Four spinless fermions in a tilted quartic well, in one dimension

Four spinless fermions (ħ = m = 1) move in the continuum on the whole line, in the potential v(x) = 0.02x⁴ − 0.04x² + 0.5x. They have the softened dipolar repulsion w(r) = 2/(r² + 1)^(3/2). E is the lowest level, and E′ the second level.

Bounds, including those on v, orbital energies and Onsager's cost, are rounded outwards (lower ones down, upper ones up); a tiny safety margin can shift even round values. Gaps come from the printed numbers.

Cutting the line at ±6 with Neumann conditions can only lower E, and v ≥ 21.479 outside. With one, two, three or four particles out there, their repulsion dropped and the rest bounded as below, the energy is at least 1.833 + 21.479 = 23.312, 0.270 + 2 × 21.479 = 43.228, −0.394 + 3 × 21.479 = 64.043 or 4 × 21.479 = 85.916. So a lower bound for |x| < 6 holds on the whole line, up to 23.312.

Inside the cuts, orbitals 1 to 6 have energies of at least −0.394, 0.375, 1.038, 1.737, 2.504, 3.331. Dropping w gives E ≥ −0.394 + 0.375 + 1.038 + 1.737 = 2.756.

Onsager: w is positive definite, so the four particles with countercharges 0.9, 0.9, 0.8 and 0.8 at −3, −1.5, 0 and 1.75 have energy ≥ 0, self-terms included. In place of their repulsion, v gains 0.9w(|x + 3|) + 0.9w(|x + 1.5|) + 0.8w(|x|) + 0.8w(|x − 1.75|), at a cost of ½(4 + 0.9² + 0.9² + 0.8² + 0.8²)w(0) + 1.53w(1.5) + 0.64w(1.75) + 0.72w(3) + 0.72w(3.25) + 0.72w(4.75) ≤ 7.674. The new levels inside the cuts give E ≥ 1.736 + 2.310 + 2.842 + 3.440 − 7.674 = 2.654, worse than dropping w.

A preliminary trial state gives E ≤ 4.4. Bazley's inequality w ≥ P[P(w + c)⁻¹P]⁻¹P − c holds for any projection P and shift c > 0. If P keeps the orbital products with energy under the cutoff 4.4 + 6c, all others stay at or above 4.4, and a finite matrix gives the bound. Projected singly, the pairs in the orbitals (1,2,3,4), even or odd under exchange, would trade means for harmonic means:
pair | number | ⟨w⟩ | 1/⟨1/(w + 0.2)⟩ − 0.2
(1,2) odd | 1 | 0.640 − 0.298 ≈ 0.342 | 0.217
(1,3) odd | 1 | 0.477 − 0.166 ≈ 0.311 | 0.181
(1,4) odd | 1 | 0.439 − 0.118 ≈ 0.321 | 0.168
(2,3) odd | 1 | 0.556 − 0.280 ≈ 0.276 | 0.135
(2,4) odd | 1 | 0.480 − 0.183 ≈ 0.297 | 0.155
(3,4) odd | 1 | 0.521 − 0.259 ≈ 0.262 | 0.109
First order is about 2.756 + 0.342 + 0.311 + 0.321 + 0.276 + 0.297 + 0.262 ≈ 4.565. The cutoff 5.6 keeps seven states and gives 4.156. The best trial state's main configurations in the first eight orbitals have these uncertified weights.
orbitals | energy | in that matrix's lowest state | in the best trial state
(1,2,3,4) | −0.394 + 0.375 + 1.038 + 1.737 = 2.756 | 0.9303 | 0.8975
(1,2,3,5) | −0.394 + 0.375 + 1.038 + 2.504 = 3.523 | 0.0296 | 0.0364
(1,2,4,5) | −0.394 + 0.375 + 1.737 + 2.504 = 4.222 | 0.0221 | 0.0321
(1,2,3,6) | −0.394 + 0.375 + 1.038 + 3.331 = 4.350 | 0.0143 | 0.0210
(1,3,4,5) | −0.394 + 1.038 + 1.737 + 2.504 = 4.885 | 0.0030 | 0.0064
(1,4,5,6) | −0.394 + 1.737 + 2.504 + 3.331 = 7.178 | left out | 0.0011
(1,2,4,6) | −0.394 + 0.375 + 1.737 + 3.331 = 5.049 | 0.0005 | 0.0008
all others | – | 0.0002 | 0.0047

Rayleigh–Ritz with walls at ±6 gives upper bounds, and gaps are relative to w's effect, 1.64.
c | cutoff | Neumann states | lower | upper | gap | time
0.2 | 5.6 | 7 | 4.15 | 4.43 | 17% | 50 ms
0.5 | 7.4 | 22 | 4.316 | 4.408 | 5.6% | 50 ms
1 | 10.4 | 67 | 4.373 | 4.399 | 1.6% | 70 ms
2 | 16.4 | 304 | 4.3913 | 4.3944 | 0.19% | 0.14 s
3 | 22.4 | 836 | 4.39332 | 4.39390 | 0.035% | 0.50 s
So 4.39332 ≤ E ≤ 4.39390. The trial state has ⟨Σw⟩ ≈ 1.48 and largest natural occupations 0.999, 0.999, 0.997, 0.996.

The same method encloses the other states.
state | bound without w (inside the cuts) | main orbitals and weight | lower | upper | minus E
second level | 3.523 | (1,2,3,5), 83% | 5.21441 | 5.21502 | [0.82051, 0.82170]
third level | 4.222 | (1,2,4,5), 78% | 5.92115 | 5.92189 | [1.52725, 1.52857]

Other repulsions give:
w | E | E′ − E
0.2/(r² + 1)^(3/2) | [2.93710, 2.93713] | [0.77228, 0.77244]
0.5/(r² + 1)^(3/2) | [3.19844, 3.19856] | [0.78018, 0.78090]
1/(r² + 1)^(3/2) | [3.6152, 3.6167] | [0.7929, 0.7961]
3/(r² + 1)^(3/2) | [5.1024, 5.1058] | [0.8422, 0.8495]